16 strictly correlated electrons in a Gaussian dot with a dome-shaped core

In the continuous plane, 16 electrons have a density ρ that is the sum of a part ∝ (1 − r²/4)³ for r < 2, holding 8, and a part ∝ exp(−r²/25), holding 8. Pairs at distance d repel with w = 1/d − 1/√(d² + 4). V is the least mean repulsion of any plan, a joint distribution of the 16 positions with density ρ.

Bounds on V are rounded outwards (lower ones down, upper ones up), and percentages come from the printed numbers unless stated otherwise.

A first bound uses only ∫r²ρ = 8·0.8 + 8·25 = 206.4. As Σ_{i<j} d² = 16Σ|r_i|² − |Σr_i|², the mean d² of the 120 pairs is at most (2/15)·206.4 = 27.52, and since w is falling and convex in d², V is at least 120 times w at that d²: V ≥ 1.5.

Upper bounds. The mean number N(r) within r is 1, 2, … at r = 0.355, 0.514, 0.648, 0.773, 0.898, 1.03, 1.18, 1.38, 1.83, 2.68, 3.43, 4.16, 4.95, 5.89, 7.21. Cut ρ into 1600 thin annuli of equal weight, deal them into 100 equally likely configurations, optimize each one's angles and rotate it at random. Placing electrons at N(r) = t, 1 + t, 2 + t, … for 0 < t < 1 gives V ≤ 19.593, the zigzag t, 2 − t, 2 + t, 4 − t, 4 + t, … gives 19.466, and annealing the deal gives 19.423 (12 s).

Lower bounds. Suppose w ≥ g = u(r) + u(r′) + Σ_{l≤L} K_l(r, r′) cos lθ at all radii and mutual angles θ, where each kernel K_l is positive semidefinite. Summed over all pairs and self-pairs, its term is a sum of squared multipole moments, which average at least those of ρ (zero for l > 0). So V ≥ 15∫ρu + ½∬ρρK₀ − ½Σ∫ρK_l(r, r). A semidefinite program finds g in 20 radial splines, and interval arithmetic checks it everywhere, lowering it slightly where needed. Gaps to the best plan are relative to its repulsion:
L | unknowns | V ≥ | gap | time | g at r = r′ = 1.4
0 | 210 | 11.041 | 43% | 5 s | 0.0665
1 | 420 | 16.528 | 15% | 9 s | 0.1441 + 0.1100 cos θ
2 | 630 | 18.553 | 4.5% | 10 s | 0.2042 + 0.1952 cos θ + 0.0576 cos 2θ
3 | 840 | 19.227 | 1.0% | 12 s | 0.2371 + 0.2430 cos θ + 0.0914 cos 2θ + 0.0209 cos 3θ
4 | 1050 | 19.376 | 0.24% | 16 s | 0.2545 + 0.2719 cos θ + 0.1124 cos 2θ + 0.0348 cos 3θ + 0.0063 cos 4θ
6 | 1470 | 19.386 | 0.19% | 24 s | 0.2580 + 0.2784 cos θ + 0.1177 cos 2θ + 0.0390 cos 3θ + 0.0089 cos 4θ + 0.0011 cos 5θ + 0.0001 cos 6θ
8 | 1890 | 19.387 | 0.19% | 35 s | 0.2576 + 0.2775 cos θ + 0.1168 cos 2θ + 0.0387 cos 3θ + 0.0087 cos 4θ + 0.0013 cos 5θ + 0.0004 cos 6θ + 0.0004 cos 7θ + 0.0001 cos 8θ

So 19.387 ≤ V ≤ 19.423. What follows is uncertified. In the best plan, multipole fluctuations account for 2% of the unrounded gap (l = 0), 7% (l = 1), 3% (l = 2), 2% (l = 4) and 3% (l = 5). The rest is any other l, w − g on the plan's pairs, and discretization.

The bound's derivative approximates the Kantorovich potential v = δV/δρ; a trap −v would balance the repulsion. The last three columns are averages over the best plan, for an electron at r and for the count within r:
r | N(r) | ρ | v − v(9.6) | outward force | distance to nearest neighbour | count's variance
0.16 | 0.21 | 2.6 | 7.21 | 1.3 | 0.67 | 0.2
0.27 | 0.59 | 2.5 | 7.01 | 2.1 | 0.67 | 0.2
0.55 | 2.26 | 2.1 | 6.12 | 3.8 | 0.69 | 0.5
0.76 | 3.90 | 1.7 | 5.22 | 4.6 | 0.70 | 0.5
0.97 | 5.56 | 1.2 | 4.29 | 4.3 | 0.76 | 0.3
1.2 | 7.11 | 0.76 | 3.39 | 3.6 | 0.84 | 0.6
1.7 | 8.83 | 0.15 | 2.01 | 2.0 | 1.1 | 0.1
3 | 10.42 | 0.071 | 0.642 | 0.48 | 2.2 | 0.3
4.2 | 12.05 | 0.050 | 0.282 | 0.18 | 3.1 | 0.3
5.6 | 13.72 | 0.029 | 0.122 | 0.072 | 4.1 | 0.3
8 | 15.38 | 0.0079 | 0.0247 | 0.021 | 6.0 | 0.2
9.6 | 15.80 | 0.0026 | 0 | 0.011 | 7.0 | 0.2

How closely the rounded series for g follow w at r = r′ = 1.4 (rounded and not yet lowered, they can slightly exceed it):
θ | w | L = 1 | L = 2 | L = 4 | L = 8
15° | 2.2443 | 0.2504 | 0.4426 | 0.6422 | 0.6587
30° | 0.9098 | 0.2394 | 0.4020 | 0.5430 | 0.5500
45° | 0.4925 | 0.2219 | 0.3422 | 0.4159 | 0.4172
60° | 0.3047 | 0.1991 | 0.2730 | 0.2963 | 0.2961
75° | 0.2061 | 0.1726 | 0.2048 | 0.2061 | 0.2061
90° | 0.1497 | 0.1441 | 0.1466 | 0.1484 | 0.1492
105° | 0.1156 | 0.1156 | 0.1038 | 0.1145 | 0.1154
120° | 0.0943 | 0.0891 | 0.0778 | 0.0940 | 0.0943
150° | 0.0725 | 0.0488 | 0.0640 | 0.0721 | 0.0724
180° | 0.0665 | 0.0341 | 0.0666 | 0.0665 | 0.0657

Each program's dual is a relaxed pair distribution. In any plan 16 + 2⟨Σ_{i<j} cos lθ⟩ is a mean square, but these distributions need to keep it nonnegative only for l ≤ L:
l | L = 1 | L = 2 | L = 4 | L = 8 | plan
1 | 0.7 | 0.1 | 0.5 | 0.5 | 0.8
2 | −210 | 2.4 | 0.5 | 0.6 | 0.5
3 | 58 | −179 | 2.9 | 3 | 2.3
4 | 217 | 85 | 4 | 4 | 3
5 | −46 | 15 | −46 | 11 | 10
6 | −148 | 151 | 86 | 70 | 68